Bounds on the weight of the leading configuration: 6 electrons in 6 orbitals of the molecule B1=NC=CCC1 with its C4–H8 bond stretched to 1.20 Å

The molecule C₄H₆BN (SMILES B1=NC=CCC1, with its heavy atoms numbered from the left), with its C4–H8 bond stretched from 1.08 to 1.20 Å. Bond lengths in Å: B–N 1.29; C3–C4 1.34. We keep 6 electrons in 6 localized RHF/6-31G* orbitals, and freeze the other 36. Filled in the mean field: 1 = σ(C4–H8), 2 = π(B–N), 3 = π(C3–C4). Empty: 4 = π*(B–N), 5 = σ*(C4–H8), 6 = π*(C3–C4).
H = Σ h_pq E_pq + ½ Σ (pq|rs) (E_pq E_rs − δ_qr E_ps), where E_pq = a†_p↑ a_q↑ + a†_p↓ a_q↓. It is defined by these rounded integrals, in millihartree, with h_pq = h_qp and (pq|rs) = (qp|rs) = (rs|pq). Any others are small, and are set to zero.
h11 = −2331, h22 = −1769, h33 = −2039, h44 = −1225, h55 = −1603, h66 = −1727, h12 = 2, h13 = 1, h15 = −210, h16 = 1, h23 = −78, h24 = 169, h25 = 1, h26 = −51, h34 = −57, h36 = 111, h45 = −1, h46 = 72, h56 = −2
(11|11) = 653, (11|22) = 172, (11|33) = 368, (11|44) = 161, (11|55) = 618, (11|66) = 365, (22|22) = 512, (22|33) = 254, (22|44) = 437, (22|55) = 179, (22|66) = 286, (33|33) = 457, (33|44) = 221, (33|55) = 375, (33|66) = 457, (44|44) = 460, (44|55) = 166, (44|66) = 240, (55|55) = 633, (55|66) = 374, (66|66) = 490
(13|13) = 18, (15|15) = 159, (16|16) = 20, (23|23) = 8, (24|24) = 111, (26|26) = 26, (34|34) = 6, (35|35) = 13, (36|36) = 129, (46|46) = 12, (56|56) = 16
(11|15) = 7, (11|23) = −11, (11|24) = −12, (11|26) = 32, (11|34) = 28, (11|36) = −100, (11|46) = −24, (22|15) = 26, (22|23) = 6, (22|24) = −89, (22|25) = 2, (22|26) = −60, (22|34) = −15, (22|36) = 44, (22|45) = −2, (22|46) = 43, (33|15) = 82, (33|23) = 11, (33|24) = −29, (33|26) = 38, (33|34) = 24, (33|36) = −11, (33|46) = −15, (44|15) = 24, (44|23) = −6, (44|24) = −3, (44|26) = −47, (44|34) = −23, (44|36) = 23, (44|46) = 27, (55|15) = 2, (55|23) = −10, (55|24) = −13, (55|26) = 32, (55|34) = 28, (55|36) = −103, (55|46) = −24, (66|15) = 86, (66|23) = 16, (66|24) = −47, (66|26) = 36, (66|34) = 21, (66|36) = 14, (66|46) = −9
(12|13) = −3, (12|16) = 3, (12|35) = −2, (12|56) = 3, (13|14) = 3, (13|16) = −18, (13|25) = −2, (13|35) = 13, (13|45) = 2, (13|56) = −15, (14|16) = −3, (14|35) = 2, (14|56) = −3, (15|23) = −4, (15|24) = −3, (15|26) = 9, (15|34) = 9, (15|36) = −38, (15|46) = −8, (16|25) = 2, (16|35) = −14, (16|45) = −2, (16|56) = 16, (23|24) = −11, (23|26) = 4, (23|36) = 25, (23|46) = 2, (24|26) = 22, (24|34) = −7, (24|36) = −17, (24|46) = −25, (25|35) = −2, (25|56) = 2, (26|34) = 6, (26|46) = −15, (34|36) = −14, (34|46) = −3, (35|45) = 2, (35|56) = −14, (36|46) = 16, (45|56) = −2

Let A project on |222000⟩, so that its mean ⟨A⟩ in the state Ψ of the lowest singlet level is that configuration's weight. The aim is to bound it from both sides. The exact low levels and their states were computed first, by diagonalization. No proof relies on them, but they were used to pose the problem, and help to choose where to start, which bounds to try or keep and when to stop. A ket such as |22ud00⟩ is the normalized, spin-adapted configuration with those occupations n1, n2, …, where u and d are single electrons that raise and lower the running spin by ½ (Condon–Shortley phases, creators in orbital order). Numbers are shown rounded, so 0.00 need not be exactly zero, and bounds are rounded outwards. Any number whose inputs aren't all shown comes from unrounded values, and a list of the lowest or largest may stop within a tie.

Setting up
E₁ ≤ E₂ ≤ … are the levels of H on the 175 singlet configurations of 6 electrons.
Measure energies from ⟨222000|H|222000⟩ = 2h11 + 2h22 + 2h33 + (11|11) + (22|22) + (33|33) + 4(11|22) + 4(11|33) + 4(22|33) − 2(13|13) − 2(23|23) = −2·2331 − 2·1769 − 2·2039 + 653 + 512 + 457 + 4·172 + 4·368 + 4·254 − 2·18 − 2·8 = −7532. The mean field of |222000⟩, F_pq = h_pq + Σ_r n_r [(pq|rr) − ½(pr|rq)], has F11 = −616, F22 = −413, F33 = −364, F44 = 296, F55 = 569, F66 = 314, F23 = −80 and F46 = 75, with the rest at most 5 in size.
The lowest diagonal energies:
  |222000⟩ at 0
  ⟨22ud00|H|22ud00⟩ = F44 − F33 − (33|44) + 2(34|34) = 296 + 364 − 221 + 2·6 = 451 (π(C3–C4) → π*(B–N))
  ⟨22u00d|H|22u00d⟩ = F66 − F33 − (33|66) + 2(36|36) = 314 + 364 − 457 + 2·129 = 479 (π(C3–C4) → π*(C3–C4))
  ⟨2u200d|H|2u200d⟩ = F66 − F22 − (22|66) + 2(26|26) = 314 + 413 − 286 + 2·26 = 493 (π(B–N) → π*(C3–C4))
  |2u2d00⟩ at 494, |22u0d0⟩ at 584

A lower bound on E₂
Bounds on E₂, E₃, E₄ and E₅ were sought with four model spaces from a greedy search, and the one below was picked for a wide gap, favouring fewer states to follow. Gershgorin's theorem, with positive weights w, comes from a square (w_g c_f ± w_f c_g)² in the amplitudes of each two coupled configurations. Outside a chosen model space, it puts H above the diagonal matrix G_f = H_ff − R_f/w_f, with R_f = Σ |H_fg| w_g over the others outside. If the model space has m configurations, then by min-max level m + 1 is at least the lowest row G_f.
Take |222000⟩ as the model space. Equal weights give:
  |22ud00⟩: 451 − (159 to |02ud20⟩ + 95 to |2udu0d⟩ + 72 to |2u2d00⟩ + 692 to 40 others) = −567
  |22u00d⟩: 479 − (159 to |02u02d⟩ + 111 to |20u20d⟩ + 64 to |2u200d⟩ + 580 to 42 others) = −435
  |2udu0d⟩: 636 − (180 to |2uud0d⟩ + 159 to |0udu2d⟩ + 110.3 to |2ud200⟩ + 1009.4 to 62 others) = −823
The other 171 rows are at least −518. So E₂ ≥ −823. No weights can lift every row above a configuration's second-order energy, the lowest root of t = H_ff − Σ H_fg²/(H_gg − t), since each neighbour g needs w_g ≥ |H_fg| w_f/(H_gg − t). The lowest root, for |22ud00⟩, is t = 451 − 72²/(494 − t) − 95²/(636 − t) − 62²/(479 − t) − … = 325. The true limit for weights is 87 (computed), the lowest level outside the model space if every coupling is made negative. To reach a target t, start at w = 1 and keep raising each weight to the first whole number above R_f/(H_ff − t).
Take the target t = 50, which bisection finds to be the highest multiple of 10 that weights of up to 40 reach. 22 rows fall short, the worst needing 1018/401 = 2.5 for |22ud00⟩, 1012/444 = 2.3 for |2u2d00⟩ and 1459/586 = 2.5 for |2udu0d⟩. The weights settle at 29 for |22ud00⟩; 28 for |2udu0d⟩; 25 for |2u2d00⟩; 23 for |22u00d⟩; 22 for |2u200d⟩; 15 for |2uud0d⟩; 14 for |220u0d⟩; 2 to 12 for 102 more; 1 elsewhere. For example:
  |22ud00⟩: 451 − (95·28 to |2udu0d⟩ + 72·25 to |2u2d00⟩ + 7093 to 41 others)/29 = 53
  |2udu0d⟩: 636 − (94.8·29 to |22ud00⟩ + 180.1·15 to |2uud0d⟩ + 10691 to 63 others)/28 = 59.5
So E₂ ≥ 50.

A trial state for E₁
Let ψ be the normalized lowest state in a trial space of selected configurations, with the mean μ (an upper bound), the residual r = (H − μ)ψ and the variance σ² = |r|². Select |222000⟩. Then μ = 0.0 and σ² = 63800. If the first level is E and the second is at least β > μ, then ⟨(H − E)(H − β)⟩ ≥ 0 gives Temple's bound E ≥ μ − σ²/(β − μ), whose last term is the loss. With β = 50, E₁ ≥ 0.0 − 63800/50 = −1280. Adding a configuration f, with residual r and Δ = H_ff − μ, should lower μ by the second-order gain √(Δ²/4 + r²) − Δ/2 ≈ r²/Δ. Each addition cancels its share of σ², but brings new residuals.
Candidates to add:
  |220002⟩ (π(C3–C4)² → π*(C3–C4)²): r = 129, Δ = 733, gain 22, share 26%
  |202200⟩ (π(B–N)² → π*(B–N)²): r = 111, Δ = 864, gain 14, share 19%
  |u2d0ud⟩: r = 52, Δ = 984.5, gain 2.7, share 4%
  |022020⟩ (σ² → σ*²): r = 159, Δ = 1502, gain 17, share 40%
This step's goal is to make σ < 0.45(β − μ), with μ below 0.6 times the exact E₁. Steps of up to five configurations, from a longer list, were tried, but the best of each size falls short of that, so settle for a smaller one. Add |220002⟩, |202200⟩ and |022020⟩, the best three of these for the window. Then μ = −51.0 and σ² = 12200. So E₁ ≥ −50.97 − 12200/101 = −172.
Candidates to add:
  |220u0d⟩ (π(C3–C4)² → π*(B–N) π*(C3–C4)): r = −0.975·20 − 0.16·116 = −38, Δ = 877, gain 1.6, share 12%
  |2ud200⟩: r = 0.12·129 + 0.975·9.9 = 25, Δ = 943, gain 0.66, share 5%
  |2uud0d⟩: r = 0.975·40 − 0.16·29 − 0.12·29 = 31, Δ = 919, gain 1.0, share 8%
  |202u0d⟩: r = 0.975·31 − 0.12·54 = 24, Δ = 942, gain 0.61, share 5%
  |200202⟩ (π(B–N)² π(C3–C4)² → π*(B–N)² π*(C3–C4)²): r = −0.16·111 − 0.12·129 = −33, Δ = 1620, gain 0.67, share 9%
  |u2d0ud⟩ (σ π(C3–C4) → σ* π*(C3–C4)): r = 0.975·52 − 0.16·8 − 0.10·8 = 48.6, Δ = 1035, gain 2.3, share 19%
  |020022⟩ (σ² π(C3–C4)² → σ*² π*(C3–C4)²): r = −0.1604·159 − 0.10·129 = −38.4, Δ = 2292, gain 0.64, share 12%
  |002220⟩: r = −0.12·159 − 0.10·111 = −30, Δ = 2409, gain 0.37, share 7%
This step's goal is to make σ < 0.45(β − μ), with μ below 0.6 times the exact E₁. Steps of up to six configurations were tried, but the best of each size falls short of that. Add all but |2ud200⟩ and |202u0d⟩, the best six of these for the window. Then μ = −57.9 and σ² = 4500. So E₁ ≥ −57.87 − 4500/108 = −100. Choosing by gain gives μ = −58.3, σ² = 4880, E₁ ≥ −104.
The largest |r| are 28 on |2ud200⟩, 25 on |202u0d⟩ and 22 on |202002⟩. Totals above each cut:
  above 20: three configurations, gain 1.8, share 42%
  above 10: 14 configurations, gain 3.7, share 84%
  above 5: 23 configurations, gain 4.1, share 97%
This step's goal is to make σ < 0.45(β − μ), with μ below 0.6 times the exact E₁. Of the cuts on |r| that were tried (20 and 10), take the highest that meets the goal. Add all above 10, and then any whose new residuals are above it, which takes the trial space from 10 to 25 configurations. Then μ = −61.8 and σ² = 915. So E₁ ≥ −61.76 − 914.5/112 = −70.0.

Bounds on ⟨A⟩ from the moments of |222000⟩
|222000⟩ has the mean 0 and the variance v² = 159² + 129² + 111² + 52² + … = 63800. A level at E < 0 can then hold at most v²/(v² + E²) of its weight (Cantelli's inequality), so ⟨A⟩ ≤ 63800/(63800 + 61.7²) = 0.944.
Its normalized residual has the mean m = 1163, of which the diagonal gives 0.40·1502 + 0.26·733 + 0.19·864 + … = 1113, and couples onward with the strength u = 483. In these three vectors, Ψ's amplitudes are in the ratio 1 to E/v to (E(E − m) − v²)/(uv). For E in [−70, −61.7] the third amplitude lies between 0.096 and 0.185, so ⟨A⟩ ≤ 1/(1 + 0.244² + 0.096²) = 0.936.
From below, Eckart's inequality 0 ≥ ⟨A⟩E + (1 − ⟨A⟩)β gives ⟨A⟩ ≥ 50/120 = 0.416. And as H ≥ β on the span of the other configurations, if Ψ ∝ |222000⟩ + x, then −E = ⟨x|H − E|x⟩ ≥ (β − E)|x|². That gives ⟨A⟩ ≥ 1/(1 + 70/120) = 0.631.

Bounds on ⟨A⟩, round 1
Here ψ = 0.97|222000⟩ − 0.17|220002⟩ − 0.13|202200⟩ − 0.10|022020⟩ + 0.05|220u0d⟩ − 0.05|u2d0ud⟩ + 0.04|2u2d00⟩ + …. In ψ, A has the mean a = 0.9655² = 0.932 and the spread ΔA = 0.251. If ψ makes the angle θ with the true state Ψ, then μ − E ≥ (β − E) sin²θ (Eckart), and with Temple's bound on E this gives tan θ ≤ σ/(β − μ). Here tan θ ≤ τ = 30.24/111.76 = 0.2706. For an operator between 0 and 1, the arcsine of the root of its mean can differ between two states by at most their angle.
From A's range alone, ⟨A⟩ is within sin²(1.307 ± 0.264), so in [0.746, 1.000].
If Ψ ∝ ψ + χ with χ ⊥ ψ, then |χ| ≤ τ and ⟨A⟩ − a = (2⟨χ|A|ψ⟩ + ⟨χ|A − a|χ⟩)/(1 + |χ|²), whose cross term the response φ makes second order. Solve (H − μ)φ = (A − a)ψ in the trial space, with φ ⊥ ψ, and let s = (A − a)ψ − (H − μ)φ be what's left outside. Then ⟨φ|H − E|Ψ⟩ = 0 gives ⟨χ|A|ψ⟩ = χ·s − (μ − E) χ·φ. Here φ = 0.00022|220002⟩ + 0.00016|202200⟩ − 0.00012|2u2d00⟩ − 0.000092|220u0d⟩ + …, with |φ| = 0.000349, leaves s = −0.023|2udu0d⟩ + 0.021|0u2d20⟩ − 0.017|22u00d⟩ + …, with |s| = 0.0490. The cross term is at most 2·0.2706·(0.0490 + 8.18·0.000349) = 0.0281, and τ² = 0.0732. From the response, ⟨A⟩ is between 0.9322 − 0.0281 − 0.932·0.0732 and 0.9322 + 0.0281 + 0.0678·0.0732, so in [0.835, 0.966].
If H + λA ≥ L and E ≤ U, then λ⟨A⟩ ≥ L − U. As the lowest level of H + λA is about E + λ⟨A⟩ − κλ², bounds with a window w lose about w/|λ| + κ|λ|, which is least at λ² = w/κ. Second order suggests κ ≈ φ·Aψ + Σ s²/Δ = 0.000084. For a window of 8.2, that suggests |λ| ≈ 310 and an error of 0.052. Scan Temple's bound for H + λA over 17 values of |λ| from 0.5 to 1000, in the same trial space, with the same β, as A vanishes where it was proved. For each sign, the rows have the best λ, perhaps a neighbour of it, and the one nearest the estimate:
  λ = 30: μ = −33.9, σ² = 967, β = 50, L = −45.5, so ⟨A⟩ ≥ (−45.5 + 61.7)/30 = 0.540
  λ = 50: μ = −15.37, σ² = 1008, β = 50, L = −30.8, so ⟨A⟩ ≥ (−30.8 + 61.7)/50 = 0.618
  λ = 300: μ = 205.4, σ² = 2710, β = 50, no bound
  λ = −200: μ = −250.80, σ² = 716, β = 50, L = −253.19, so ⟨A⟩ ≤ (−61.7 + 253.19)/200 = 0.958
  λ = −300: μ = −346.74, σ² = 669, β = 50, L = −348.43, so ⟨A⟩ ≤ (−61.7 + 348.43)/300 = 0.956
Together, ⟨A⟩ ≥ 0.835 from the response, and ⟨A⟩ ≤ 0.936 from the moments.

Improving the trial state for E₁
The largest |r| are 9.3 on |220020⟩, 8.6 on |0uud2d⟩ and 8.5 on |0u2d20⟩. Add all above 3, and then any whose new residuals are above it, which takes the trial space from 25 to 53 configurations. Then μ = −62.42 and σ² = 71.6. So E₁ ≥ −62.424 − 71.6/112 = −63.07.

Bounds on ⟨A⟩, round 2
In ψ, A has the mean a = 0.96425² = 0.9298 and the spread ΔA = 0.256. Here tan θ ≤ τ = 8.46/112.4 = 0.0753.
From A's range alone, ⟨A⟩ is within sin²(1.3026 ± 0.075), so in [0.886, 0.964].
Here φ = 0.00022|220002⟩ + 0.00016|202200⟩ − 0.00014|2u2d00⟩ − 0.00011|220u0d⟩ + …, with |φ| = 0.000397, leaves s = −0.012|02ud20⟩ − 0.0073|uud0d2⟩ − 0.0069|u200d2⟩ + …, with |s| = 0.0200. The cross term is at most 2·0.07526·(0.0200 + 0.637·0.000397) = 0.00305, and τ² = 0.00566. From the response, ⟨A⟩ is between 0.9298 − 0.00305 − 0.930·0.00566 and 0.9298 + 0.00305 + 0.0702·0.00566, so in [0.9214, 0.9333].
Second order suggests κ ≈ φ·Aψ + Σ s²/Δ = 0.000092. For a window of 0.64, that suggests |λ| ≈ 83 and an error of 0.015. Scan Temple's bound for H + λA over 17 values of |λ| from 0.5 to 1000, in the same trial space, with the same β, as A vanishes where it was proved. For each sign, the rows have the best λ, perhaps a neighbour of it, and the one nearest the estimate:
  λ = 50: μ = −16.18, σ² = 83.9, β = 50, L = −17.45, so ⟨A⟩ ≥ (−17.45 + 62.42)/50 = 0.899
  λ = 70: μ = 2.16, σ² = 90.8, β = 50, L = 0.26, so ⟨A⟩ ≥ (0.26 + 62.42)/70 = 0.895
  λ = −70: μ = −127.9141, σ² = 60.84, β = 50, L = −128.257, so ⟨A⟩ ≤ (−62.42 + 128.257)/70 = 0.941
  λ = −100: μ = −156.198, σ² = 57.5, β = 50, L = −156.477, so ⟨A⟩ ≤ (−62.42 + 156.477)/100 = 0.941
Together, ⟨A⟩ ≥ 0.9214 from the response, and ⟨A⟩ ≤ 0.9333 from the response.

Result
So ⟨A⟩ lies in [0.9214, 0.9333]. Diagonalization gives ⟨A⟩ = 0.92965 and tan θ = 0.0051 (computed).

A second case: 6 electrons in 6 orbitals of the molecule B1=NC=CCC1 with its C4–H8 bond stretched to 1.60 Å

The molecule C₄H₆BN (SMILES B1=NC=CCC1, with its heavy atoms numbered from the left), with its C4–H8 bond stretched from 1.08 to 1.60 Å. Bond lengths in Å: C3–C4 1.34; C4–C5 1.51. We keep 6 electrons in 6 localized RHF/6-31G* orbitals, and freeze the other 36. Filled in the mean field: 1 = σ(C4–C5), 2 = σ(C4–H8), 3 = π(C3–C4). Empty: 4 = π*(C3–C4), 5 = σ*(C4–C5), 6 = σ*(C4–H8).
Now H has these integrals:
h11 = −2888, h22 = −2356, h33 = −2221, h44 = −1850, h55 = −1905, h66 = −2053, h12 = −102, h14 = 3, h15 = −283, h16 = −8, h23 = 1, h24 = 1, h25 = −30, h26 = −384, h34 = 359, h35 = −1, h45 = −2, h56 = −12
(11|11) = 711, (11|22) = 350, (11|33) = 380, (11|44) = 377, (11|55) = 644, (11|66) = 386, (22|22) = 539, (22|33) = 332, (22|44) = 326, (22|55) = 351, (22|66) = 534, (33|33) = 460, (33|44) = 459, (33|55) = 378, (33|66) = 357, (44|44) = 490, (44|55) = 377, (44|66) = 354, (55|55) = 638, (55|66) = 391, (66|66) = 570
(12|12) = 14, (13|13) = 21, (14|14) = 20, (15|15) = 151, (16|16) = 21, (23|23) = 14, (24|24) = 15, (25|25) = 15, (26|26) = 162, (34|34) = 130, (35|35) = 14, (36|36) = 12, (45|45) = 18, (46|46) = 15, (56|56) = 22
(11|15) = 12, (11|16) = −19, (11|25) = 33, (11|26) = 112, (11|34) = −109, (22|12) = 23, (22|15) = 70, (22|16) = 30, (22|25) = −5, (22|34) = −81, (22|56) = 6, (33|12) = 5, (33|15) = 77, (33|16) = −7, (33|25) = −5, (33|26) = 94, (33|34) = −12, (33|56) = −22, (44|12) = 8, (44|15) = 80, (44|26) = 96, (44|34) = 14, (44|56) = −18, (55|16) = −16, (55|25) = 26, (55|26) = 115, (55|34) = −105, (55|56) = −4, (66|12) = 20, (66|15) = 90, (66|16) = 24, (66|25) = −6, (66|26) = 13, (66|34) = −93
(12|15) = 17, (12|16) = 15, (12|25) = 8, (12|26) = 14, (12|34) = −11, (12|56) = 11, (13|14) = −20, (13|23) = 7, (13|24) = −9, (13|35) = 14, (13|36) = 4, (13|45) = −17, (13|46) = −7, (14|23) = −8, (14|24) = 10, (14|35) = −15, (14|36) = −6, (14|45) = 18, (14|46) = 8, (15|16) = 9, (15|25) = −9, (15|26) = 42, (15|34) = −38, (15|56) = −13, (16|25) = 9, (16|34) = −7, (16|56) = 16, (23|24) = −13, (23|35) = 4, (23|36) = 12, (23|45) = −6, (23|46) = −12, (24|35) = −5, (24|36) = −12, (24|45) = 8, (24|46) = 14, (25|26) = 8, (25|34) = −8, (25|56) = 15, (26|34) = −40, (26|56) = −11, (35|45) = −15, (35|46) = −4, (36|45) = −4, (36|46) = −13, (45|46) = 6

Let A project on |222000⟩, so that its mean ⟨A⟩ in the state Ψ of the lowest singlet level is that configuration's weight. The aim is to bound it from both sides. Again the exact levels and states were used to pose the problem, and help to choose where to start, which bounds to try or keep and when to stop.

Setting up
E₁ ≤ E₂ ≤ … are the levels of H on the 175 singlet configurations of 6 electrons.
Measure energies from ⟨222000|H|222000⟩ = 2h11 + 2h22 + 2h33 + (11|11) + (22|22) + (33|33) + 4(11|22) + 4(11|33) + 4(22|33) − 2(12|12) − 2(13|13) − 2(23|23) = −2·2888 − 2·2356 − 2·2221 + 711 + 539 + 460 + 4·350 + 4·380 + 4·332 − 2·14 − 2·21 − 2·14 = −9070. The mean field of |222000⟩ has F11 = −752, F22 = −481, F33 = −372, F44 = 309, F55 = 661, F66 = 306, F12 = −76 and F56 = −61, with the rest at most 3 in size.
The lowest diagonal energies:
  |222000⟩ at 0
  ⟨22u00d|H|22u00d⟩ = F66 − F33 − (33|66) + 2(36|36) = 306 + 372 − 357 + 2·12 = 345 (π → σ*(C4–H8))
  ⟨22ud00|H|22ud00⟩ = F44 − F33 − (33|44) + 2(34|34) = 309 + 372 − 459 + 2·130 = 482 (π → π*)
  |2u2d00⟩ at 494

A lower bound on E₂
Bounds on E₂, E₃, E₄ and E₅ were sought with four model spaces from a greedy search, and the one below was picked for a wide gap, favouring fewer states to follow.
Take |222000⟩ as the model space. Equal weights give:
  |22u00d⟩: 345 − (151 to |02u02d⟩ + 94 to |220u0d⟩ + 92 to |2ud002⟩ + 503 to 38 others) = −495
  |22ud00⟩: 482 − (162 to |20ud02⟩ + 151 to |02ud20⟩ + 68 to |2u200d⟩ + 615 to 34 others) = −514
  |2u200d⟩: 577 − (151 to |0u202d⟩ + 130 to |2u020d⟩ + 75 to |u020d2⟩ + 806 to 44 others) = −585
The other 171 rows are at least −502. So E₂ ≥ −585. The lowest root, for |22u00d⟩, is t = 345 − 94²/(698 − t) − 92²/(773 − t) − 151²/(2252 − t) − … = 282. The true limit for weights is 231 (computed).
Take the target t = 180, which bisection finds to be the highest multiple of 20 that weights of up to 40 reach. 34 rows fall short, the worst needing 840/165 = 5.1 for |22u00d⟩, 996/302 = 3.3 for |22ud00⟩ and 1162/397 = 2.9 for |2u200d⟩. The weights settle at 27 for |22u00d⟩; 21 for |22ud00⟩; 19 for |2u200d⟩; 14 for |2u2d00⟩ and |2udu0d⟩; 12 for |2uud0d⟩; 2 to 10 for 142 more; 1 elsewhere. For example:
  |22u00d⟩: 345 − (94·10 to |220u0d⟩ + 92·10 to |2ud002⟩ + 2580 to 39 others)/27 = 181
  |22ud00⟩: 482 − (162·8 to |20ud02⟩ + 68·19 to |2u200d⟩ + 3750 to 35 others)/21 = 180
So E₂ ≥ 180.

A trial state for E₁
Select |222000⟩. Then μ = 0.0 and σ² = 83900. With β = 180, E₁ ≥ 0.0 − 83900/180 = −467.
Candidates to add:
  |220200⟩ (π² → π*²): r = 130, Δ = 736, gain 22, share 20%
  |2uud0d⟩: r = −48, Δ = 927.5, gain 2.5, share 3%
  |2udu0d⟩: r = 52, Δ = 666.5, gain 4.0, share 3%
  |202002⟩ (σ(C4–H8)² → σ*(C4–H8)²): r = 162, Δ = 871, gain 29, share 31%
  |u2dud0⟩: r = 53, Δ = 1189.5, gain 2.4, share 3%
  |uu20dd⟩: r = −57.2, Δ = 1513.5, gain 2.2, share 4%
  |ud20ud⟩: r = −51, Δ = 1236.5, gain 2.1, share 3%
  |022020⟩ (σ(C4–C5)² → σ*(C4–C5)²): r = 151, Δ = 1901, gain 12, share 27%
This step's goal is to make σ < 0.45(β − μ), with μ below 0.6 times the exact E₁. Steps of fewer configurations were tried first, but the best of each size falls short of that. Add all but |2uud0d⟩, |2udu0d⟩ and |uu20dd⟩, the best five of these for the window. Then μ = −64.5 and σ² = 12100. So E₁ ≥ −64.5 − 12100/244.5 = −114. Choosing by gain gives μ = −63.9, σ² = 15000, E₁ ≥ −126. Choosing by share gives μ = −63.9, σ² = 13000, E₁ ≥ −118.

Bounds on ⟨A⟩ from the moments of |222000⟩
|222000⟩ has the mean 0 and the variance v² = 162² + 151² + 130² + 57² + … = 83900, so ⟨A⟩ ≤ 83940/(83940 + 64.5²) = 0.953.
Its normalized residual has the mean m = 1349, of which the diagonal gives 0.31·871 + 0.27·1901 + 0.20·736 + … = 1199, and couples onward with the strength u = 647. For E in [−114, −64.5] the third amplitude lies between 0.038 and 0.442, so ⟨A⟩ ≤ 1/(1 + 0.223² + 0.038²) = 0.952.
From below, Eckart's inequality gives ⟨A⟩ ≥ 180/294 = 0.612. And if Ψ ∝ |222000⟩ + x, then −E ≥ (β − E)|x|². That gives ⟨A⟩ ≥ 1/(1 + 114/294) = 0.720.

Bounds on ⟨A⟩, round 1
Here ψ = 0.97|222000⟩ − 0.17|202002⟩ − 0.16|220200⟩ − 0.07|022020⟩ − 0.04|u2dud0⟩ + 0.03|ud20ud⟩. In ψ, A has the mean a = 0.96909² = 0.93914 and the spread ΔA = 0.239. Here tan θ ≤ τ = 110/244.5 = 0.450.
From A's range alone, ⟨A⟩ is within sin²(1.3215 ± 0.423), so in [0.61, 1.00].
Here φ = 0.00017|220200⟩ + 0.00016|202002⟩ + 0.000059|222000⟩ + 0.000031|022020⟩ + …, with |φ| = 0.000246, leaves s = −0.049|200202⟩ − 0.032|020220⟩ − 0.030|002022⟩ + …, with |s| = 0.0856. The cross term is at most 2·0.4497·(0.0856 + 49.5·0.000246) = 0.0879, and τ² = 0.202. From the response, ⟨A⟩ is between 0.9391 − 0.0879 − 0.939·0.202 and 0.9391 + 0.0879 + 0.0609·0.202, so in [0.661, 1.040].
Second order suggests κ ≈ φ·Aψ + Σ s²/Δ = 0.000062. For a window of 49, that suggests |λ| ≈ 890 and an error of 0.11. Scan Temple's bound for H + λA over 17 values of |λ| from 0.5 to 1000, in the same trial space, with the same β, as A vanishes where it was proved. For each sign, the rows have the best λ, perhaps a neighbour of it, and the one nearest the estimate:
  λ = 100: μ = 28.8, σ² = 12960, β = 180, L = −57, so ⟨A⟩ ≥ (−57 + 64.5)/100 = 0.07
  λ = 150: μ = 74.8, σ² = 13540, β = 180, L = −54, so ⟨A⟩ ≥ (−54 + 64.5)/150 = 0.07
  λ = 1000: μ = 652.7, σ² = 67600, β = 180, no bound
  λ = −500: μ = −543.9, σ² = 10440, β = 180, L = −558.4, so ⟨A⟩ ≤ (−64.5 + 558.4)/500 = 0.99
  λ = −1000: μ = −1033.36, σ² = 10200, β = 180, L = −1041.8, so ⟨A⟩ ≤ (−64.5 + 1041.8)/1000 = 0.98
Together, ⟨A⟩ ≥ 0.72 from the moments, and ⟨A⟩ ≤ 0.952 from the moments.

Improving the trial state for E₁
The largest |r| are 47 on |200202⟩, 45 on |2udu0d⟩ and 39 on |002022⟩. Totals above each cut:
  above 30: four configurations, gain 5.1, share 58%
  above 20: seven configurations, gain 6.4, share 73%
  above 10: 19 configurations, gain 7.9, share 93%
  above 5: 33 configurations, gain 8.4, share 99%
Add all above 10, and then any whose new residuals are above it, which takes the trial space from six to 27 configurations. Then μ = −72.37 and σ² = 971. So E₁ ≥ −72.37 − 971.4/252 = −76.23.

Bounds on ⟨A⟩, round 2
In ψ, A has the mean a = 0.9643882² = 0.930045 and the spread ΔA = 0.255. Here tan θ ≤ τ = 31.17/252.4 = 0.1235.
From A's range alone, ⟨A⟩ is within sin²(1.3031 ± 0.1229), so in [0.855, 0.980].
Here φ = 0.00019|220200⟩ + 0.00017|202002⟩ + 0.000080|2udu0d⟩ + 0.000074|222000⟩ + …, with |φ| = 0.000292, leaves s = 0.014|000222⟩ − 0.0094|2002ud⟩ − 0.0083|0uud2d⟩ + …, with |s| = 0.0301. The cross term is at most 2·0.1235·(0.0301 + 3.85·0.000292) = 0.00771, and τ² = 0.01525. From the response, ⟨A⟩ is between 0.93004 − 0.00771 − 0.930·0.01525 and 0.93004 + 0.00771 + 0.0700·0.01525, so in [0.9081, 0.9389].
Second order suggests κ ≈ φ·Aψ + Σ s²/Δ = 0.000072. For a window of 3.8, that suggests |λ| ≈ 230 and an error of 0.033. Scan Temple's bound for H + λA over 17 values of |λ| from 0.5 to 1000, in the same trial space, with the same β, as A vanishes where it was proved. For each sign, the rows have the best λ, perhaps a neighbour of it, and the one nearest the estimate:
  λ = 100: μ = 19.84, σ² = 1090, β = 180, L = 13, so ⟨A⟩ ≥ (13 + 72.37)/100 = 0.853
  λ = 150: μ = 65.2, σ² = 1170, β = 180, L = 55, so ⟨A⟩ ≥ (55 + 72.37)/150 = 0.849
  λ = 200: μ = 110.0, σ² = 1267, β = 180, L = 91.9, so ⟨A⟩ ≥ (91.9 + 72.37)/200 = 0.821
  λ = −200: μ = −260.75, σ² = 814, β = 180, L = −262.6, so ⟨A⟩ ≤ (−72.37 + 262.6)/200 = 0.952
  λ = −300: μ = −356.29, σ² = 761, β = 180, L = −357.71, so ⟨A⟩ ≤ (−72.37 + 357.71)/300 = 0.952
Together, ⟨A⟩ ≥ 0.9081 from the response, and ⟨A⟩ ≤ 0.9389 from the response.

Result
So ⟨A⟩ lies in [0.9081, 0.9389]. Diagonalization gives ⟨A⟩ = 0.92886 and tan θ = 0.024 (computed).